Ground-state energy of a 4:1:2 mixture of vortices with Z = 1, 4 and 6 in 2 dimensions

Classical vortices of the species P, Q and R, with charges Z = 1, 4 and 6, fill a plane in the proportions 4:1:2. The pair energy is −Z_i Z_j ln r. A rigid background of charge density −1 neutralizes them, so a formula unit takes the area 20. Bound E₀, the infimum of the energy per formula unit P₄QR₂ over all periodic arrangements, with any cell.

Bounds are rounded outwards (lower ones down, upper ones up). Gaps and other differences come from the printed bounds.

Spread each charge over a disc of radius a. That can only lower the repulsions, and the smeared system's field energy is nonnegative. Undoing the self-energy and the change in the background's attraction leaves (Z²/2)(ln a − 1/4) − πZa²/4 per particle (Onsager, Lieb and Narnhofer). With one radius for all, the best area is ΣZ²/ΣZ = 92/20, so a = 1.210 and E₀ ≥ −25.73 (bounds use the unrounded a). It's better to let each cover just the background that it neutralizes, which gives Z²(½ ln a − 3/8):
species | a | bound per particle | number
P | 0.56419 | −0.66119 | 4
Q | 1.1284 | −5.03375 | 1
R | 1.3820 | −7.67674 | 2
The sum is E₀ ≥ −23.0320.

Neutral crystals can coexist as thick slabs, and their energies add. The table gives Ewald energies per particle. It has the pure crystals and the best compounds tried (overall or for this composition), whose free parameters are tuned within a range.
formula | structure type | if unmixed | change | value, at most
P | triangular | – | – | −0.660558
Q | triangular | – | – | −5.023761
R | triangular | – | – | −7.654278
PQ | checkerboard | −2.842160 | −0.00070 | −2.842856
PR | checkerboard | −4.157418 | −0.0049 | −4.162315
PR₂ | snub square | −5.323038 | −0.0032 | −5.326230
PR₂ | double rows (b/a = 3.73) | −5.323038 | −0.0030 | −5.326028
P₂Q | double rows (b/a = 2.6) | −2.114959 | −0.00032 | −2.115279
The lowest combination with the right composition is P + PQ + 2 PR, with E ≤ −22.9955. Here PQ is p4mm with a = 2.236, P at (0, 0), Q at (1/2, 1/2). Here PR is p4mm with a = 2.646, P at (0, 0), R at (1/2, 1/2). This state is 0.0365 above the better smearing bound. Overlaps account (from unrounded values) for 0.2% (P–P), 4.2% (P–Q), 2.2% (P–R), under 0.1% (Q–Q) and 7.1% (R–R), and field energy for the rest.

More generally, replace each pair energy by a smooth h_ij(r) that is no larger. If the matrix of Fourier transforms ĥ_ij(k) is positive semidefinite, the sum of h over all pairs and self-pairs is a sum of squares over k, so keeping k = 0 alone gives E₀ ≥ [Σ n_i n_j ∫(h_ij − v_ij)/20 − Σ n_i h_ii(0)]/2, where n = 4, 1, 2 and v_ij is the true pair energy. A semidefinite program takes h_ij as a Gaussian-smoothed pair energy plus a polynomial in r² times a Gaussian, and interval arithmetic verifies it. Its dual is the relaxed optimum, a set of neighbour shells (uncertified, and counted only above 0.02 neighbours) that no crystal need have. The uniform discs aren't among these functions, which is why a low degree can do worse. The table has the nearest shell of the pairs with R. Gaps are relative to ΣZ² = 92, the coupling of a formula unit.
method | R around P | R around Q | R around R | lower bound | gap | seconds (per Gaussian width)
one radius | – | – | – | −25.73 | 3.0% | –
own radii | – | – | – | −23.0320 | 0.040% | –
degree 3 | 1.44 at 2.31 | – | – | −23.304 | 0.34% | 0.7
degree 7 | 2.15 at 1.87 | – | 4.3 at 2.69 | −23.0236 | 0.031% | 1.3
degree 15 | 2.3 at 1.87 | 1.57 at 2.42 | 3.15 at 2.68 | −23.0094 | 0.015% | 2.8
degree 25 | 2.27 at 1.87 | 1.37 at 2.42 | 3.25 at 2.67 | −23.0084 | 0.014% | 5.4
So −23.0084 ≤ E₀ ≤ −22.9955. For comparison, P has 6 P around P at 1.07; PQ has 4 P around P at 2.24, 4 Q around P at 1.58 and 4 Q around Q at 2.24; PR has 4 P around P at 2.65, 4 R around P at 1.87 and 4 R around R at 2.65.

Do the species mix? For one species with Z = 1 at density 1, the same method proves an energy ε of at least −0.6605588 per particle. By scaling, a fully separated state, whatever its crystals, has E ≥ Σ n Z²(ε + ¼ ln Z) ≥ −22.9746, and the pure crystals above give E ≤ −22.9745. The combination above is lower, so mixing saves between 0.0209 and 0.0339 per formula unit.